The ground-state spin of Mn₉ as a triangle of triangles

All 9 sites are Mn³⁺ (s = 2). H = Σ J Sᵢ·Sⱼ over 12 bonds (model values, cm⁻¹):
J = 20 on 1–9, 3–4, 6–7
J = 10 on 1–2, 1–3, 2–3, 4–5, 4–6, 5–6, 7–8, 7–9, 8–9
Without diagonalizing, which total spin from 0 to 18 has the least energy E(S)? M is the total Sᶻ.

Bounds are rounded outwards (lower ones down, upper ones up). Differences and the percentage come from the printed bounds.

Lieb–Mattis fails on the loop 1–2–3–1, with its 3 antiferromagnetic bonds. A best collinear state turns 3, 6, 9 down and frustrates 1–2, 4–5, 7–8, for an energy −600 + 2×120 = −360 and |M| = 6. Others tie with it at |M| = 2.

S(A) sums the spins on the sites A, and a ⊗ b → c gives the sizes of two spins and of their sum. In a coupled state Sᵢ acts as gᵢS(A) (projection theorem), with g = 1 at first. Joining A to B adds the energy K times the product S(A)·S(B), where K = Σ J gᵢgⱼ over the bonds between them:
  Align S(2,4) to 4: g = 1/2.
  S(2,4) with S₃, 4 ⊗ 2 → 2: product (6 − 20 − 6)/2 = −10, K = 10×(1/2) + 20×(1/2) = 15, energy −150; g scales by (20 − 10)/6 = 5/3 and −2/3.
  S(2,3,4) with S₅, 2 ⊗ 2 → 1: product (2 − 6 − 6)/2 = −5, K = 10×(5/6) = 25/3, energy −125/3; g scales by 1/2 and 1/2.
  S(2,3,4,5) with S₇, 1 ⊗ 2 → 3: product (12 − 2 − 6)/2 = 2, K = 0, energy 0; g scales by (2 + 2)/12 = 1/3 and 2/3.
  S(2,3,4,5,7) with S₆, 3 ⊗ 2 → 1: product (2 − 12 − 6)/2 = −8, K = 10×(5/36) + 10×(1/6) + 20×(2/3) = 295/18, energy −1180/9; g scales by (12 − 8)/2 = 2 and −1.
  S(2…7) with S₈, 1 ⊗ 2 → 1: product (2 − 2 − 6)/2 = −3, K = 10×(4/3) = 40/3, energy −40; g scales by (2 − 3)/2 = −1/2 and 3/2.
  S₁ with S(2…8), 2 ⊗ 1 → 3: product (12 − 6 − 2)/2 = 2, K = 10×(−5/36) + 10×(1/9) = −5/18, energy −5/9; g scales by (6 + 2)/12 = 2/3 and 1/3.
  S(1…8) with S₉, 3 ⊗ 2 → 1: product (2 − 12 − 6)/2 = −8, K = 20×(2/3) + 10×(−2/9) + 10×(1/2) = 145/9, energy −1160/9.
So min E ≤ −150 − 125/3 − 1180/9 − 40 − 5/9 − 1160/9 = −4430/9, with S = 1. A matrix-product state certifies E(0) ≤ −522.99. Any sector with a lower bound above that is out.

Split H − 50M into solvable pieces, whose minima add up to a lower bound. M′ is a piece's own M:
  20 S₁·S₉ − 20M′ is least at 2 ⊗ 2 → 0: 20×(−6) − 20×0 = −120; likewise S₃·S₄ and S₆·S₇
  5 S(1,2,3)² − 30M′ is least at spin 2: 5×6 − 30×2 = −30; likewise S(4,5,6)² and S(7,8,9)²
The pieces' fields total 30 + 20 = 50 on 1, 3, 4, 6, 7, 9; 30 on 2, 5, 8. The field missing on single spins costs at most 3×20×2 = 120. Subtract the squares' s(s+1) terms, 270. The sum is −3×120 − 3×30 − 120 − 270 = −840, so at M = S, E(S) ≥ −840 + 50S. That reaches −522.99 at S ≈ 6.34, and excludes S ≥ 7.

A moment bound minimizes ⟨H⟩ requiring only ⟨O†O⟩ ≥ 0 for spin polynomials O of a given degree (at degree 3, scalars and vectors on connected sites), and that S² acts as S(S+1) in the moments used. Optimality adds two facts about a sector's lowest state: ⟨[H, Sᵢ·Sⱼ×Sₖ]⟩ = 0, and ⟨[O, [H, O]]⟩ ≥ 0 for O = Σ c Sᵢ·Sⱼ. Certified bounds on E(S) (costs are for S = 0), with a dash where one wasn't run:
S | multiplets | degree 1 (8 moments, <0.1 s) ≥ | degree 2 (132, <0.1 s) ≥ | + optimality (132, 0.1 s) ≥ | + degree 3 (446, 0.3 s) ≥ | trial ≤
0 | 4600 | −630.01 | −534.49 | −533.42 | −528.86 | −522.99
1 | 13,140 | −626.67 | −531.32 | −530.77 | −526.28 | −521.12
2 | 19,845 | −620.01 | −524.94 | −524.52 | −520.19 | –
3 | 23,940 | −610.01 | −515.31 | – | – | –
4 | 25,200 | −596.67 | −502.09 | – | – | –
5 | 23,925 | −580.01 | −485.18 | – | – | –
6 | 20,796 | −560.01 | −463.97 | – | – | –
The spins not listed are already excluded.

Degree 1 removes none; degree 2 removes S = 3 to 6; optimality removes none; degree 3 removes S = 2. E(0) is enclosed to 5.87 cm⁻¹ (1.1% of 522.99). The bounds don't decide between S = 0 and 1. The trial energy for S = 1 is 1.87 cm⁻¹ above that for 0, and E(1) is enclosed to 5.16. The collinear 2 and 6 are ruled out.

Uncertified, symmetrized ⟨Sᵢ·Sⱼ⟩ at S = 0 in the last relaxation (trial state in brackets), for one bond of each symmetry class: −2.97 (−3.05) on 1–2, −1.18 (−0.72) on 1–3, −5.25 (−5.31) on 1–9.